The 4dσ level of NaHe¹²⁺ at R = 0.5 bohr

An electron in ℝ³ has H = −½Δ − 11/r_A − 2/r_B in atomic units, with A and B fixed 0.5 apart. In ξ = (r_A+r_B)/0.5 and η = (r_B−r_A)/0.5, 4dσ has axial angular momentum m = 0, one node in ξ and 2 nodes in η. We enclose the 4dσ eigenvalue E.

Bounds are rounded outwards (lower ones down, upper ones up). Gaps and percentages come from the printed numbers, unless stated otherwise.

At R = 0 the level is the 4d state of charge 13, at −169/32. 2sσ, 3pσ and 4dσ never cross, so at large R they end at −121/8 (n = 2 on A), −121/18 (n = 3 on A) and −121/32 (n = 4 on A), 4dσ with parabolic numbers n₁ = 1, n₂ = 2. The united-atom series −169/32 − (1859/1680)R² estimates −5.558, without proof.

With E = −8p², 2r_Ar_B(H−E) splits into
X = −∂(ξ²−1)∂ + p²(ξ²−1) − 6.5ξ on ξ > 1 and Y = −∂(1−η²)∂ + p²(1−η²) − 4.5η on |η| < 1.
Let α be X's second eigenvalue, and β Y's third. Both grow with p, and they cancel at the p of 4dσ. So any p and λ with α ≥ λ ≥ −β prove E ≥ −8p², and the reverse inequalities prove the reverse.

For a lower bound take p = 0.84 and λ = −6.83, and put ν = 6.5/2p = 325/84 and x = 1.68(ξ−1). Expand in Laguerre functions, f = e^(−x/2) Σ cₖLₖ(x). X is the diagonal 3.36(k+1/2) − ν(ν−1) − 6.5, plus D†D with D = x d/dx + x/2 − 241/84. D†D is a sum of squares that link neighbouring k. Dropping the squares that reach k ≥ 4 can only lower X + 6.83. It leaves a diagonal tail ≥ 4.34 and this form, exact in the proof and rounded here:
−9.090c₀² − 5.730c₁² − 2.370c₂² + 0.9895c₃² + (2.869c₀ + c₁)² + (1.869c₁ + 2c₂)² + (0.8690c₂ + 3c₃)².
Gaussian elimination, here and below on the exact form, gives the pivots −0.859 (c₀), 8.34 (c₁), 0.710 (c₂), 0.420 (c₃). Each negative one counts an eigenvalue under λ, and with one negative pivot, α ≥ −6.83.

On series Σ (2l+1)uₗPₗ(η) of Legendre polynomials, Y − 6.83 has the form Σ [(2l+1)(l²+l−11.33)uₗ² + 4.5(l+1)(uₗ−uₗ₊₁)² + 0.7056(l+1)(l+2)(uₗ−uₗ₊₂)²/(2l+3)]. Dropping the squares that reach l ≥ 6 leaves a tail ≥ 30.67 and this symmetric 6×6 band matrix:
l | diagonal | to l+1 | to l+2 | pivot
0 | −6.360 | −4.5 | −0.4704 | −6.36
1 | −13.64 | −9 | −0.8467 | −10.5
2 | −2.47 | −13.5 | −1.210 | 4.75
3 | 38.60 | −18 | −1.568 | 4.17
4 | 119.7 | −22.5 | – | 11.0
5 | 229.4 | – | – | 144
With 2 negative pivots, β ≥ 6.83 and E ≥ −8(0.84)² ≥ −5.645.

For an upper bound keep every square, but set the coefficients with k ≥ 4 or l ≥ 6 to zero, which can only raise α and β. At p = 0.835, λ = −6.9 and ν = 650/167, X + 6.9 gives
−9.187c₀² − 5.847c₁² − 2.507c₂² + 0.8329c₃² + (2.892c₀ + c₁)² + (1.892c₁ + 2c₂)² + (0.8922c₂ + 3c₃)² + (−0.1078c₃)²,
with pivots −0.822 (c₀), 8.91 (c₁), 0.681 (c₂), −0.676 (c₃), so α < −6.9. Y − 6.9 gives Σ [(2l+1)(l²+l−11.4)uₗ² + 4.5(l+1)(uₗ−uₗ₊₁)² + 0.697225(l+1)(l+2)(uₗ−uₗ₊₂)²/(2l+3)]:
l | diagonal | to l+1 | to l+2 | pivot
0 | −6.435 | −4.5 | −0.4648 | −6.44
1 | −13.86 | −9 | −0.8367 | −10.7
2 | −2.840 | −13.5 | −1.195 | 4.22
3 | 38.09 | −18 | −1.549 | −0.849
4 | 121.0 | −22.5 | – | 672
5 | 257.9 | – | – | 260
With 3 negative pivots, β < 6.9 and E < −5.577.

Keeping N Laguerre and L Legendre terms, and tuning p, gives these bounds on E. The spreads are the distances between the two bounds on α, and on β, at the true p.
N | L | α spread | β spread | lower | upper | gap/(−E) | time
0 | 0 | – | – | −15.1 | none | – | 9 ms
3 | 4 | 0.2 | 0.5 | −6.02 | −5.43 | 10% | 10 ms
4 | 6 | 0.0003 | 0.001 | −5.6361 | −5.6350 | 0.020% | 9 ms
5 | 8 | 1×10⁻⁵ | 2×10⁻⁷ | −5.635211 | −5.635199 | 0.00021% | 10 ms
6 | 8 | 1×10⁻⁶ | 2×10⁻⁷ | −5.6352076 | −5.6352064 | 2.1×10⁻⁵% | 9 ms
8 | 10 | 3×10⁻⁸ | <10⁻¹¹ | −5.635207130 | −5.635207104 | 4.6×10⁻⁷% | 10 ms
The first row, with no squares, solves 6p + 3.25/p − 10.5625/p² = 5. With long cuts but one whole group of squares omitted, the bound is −11.2 without 4.5(1−η) (99% too low), −8.58 without D†D (52% too low) and −5.88 without p²(1−η²) (4.3% too low). The estimate −5.558 was 1.4% too high.

Uncertified, the eigenfunctions of X and Y for 4dσ have ⟨ξ⟩ = 2.753, ⟨ξ²⟩ = 11.91, ⟨η⟩ = −0.234 and ⟨η²⟩ = 0.560. So ⟨1/r_A⟩ = 4(2.753 − 0.234)/(11.91 − 0.560) = 0.888, ⟨1/r_B⟩ = 4(2.753 + 0.234)/(11.91 − 0.560) = 1.05. Their unrounded values give ⟨−½Δ⟩ = 6.23 and, by the virial theorem, dE/dR = −1.2.

Changing the number of η nodes from 2, cuts that reach a gap of 0.01% before rounding give:
level | ξ, η nodes | p | N | L | E
2sσ | 1, 0 | 1.5 | 4 | 6 | [−17.636, −17.634]
3pσ | 1, 1 | 1.1 | 3 | 6 | [−9.3352, −9.3347]
4dσ | 1, 2 | 0.84 | 4 | 7 | [−5.6353, −5.6350]
5fσ | 1, 3 | 0.66 | 5 | 7 | [−3.4333, −3.4331]
6gσ | 1, 4 | 0.54 | 7 | 8 | [−2.3601, −2.3600]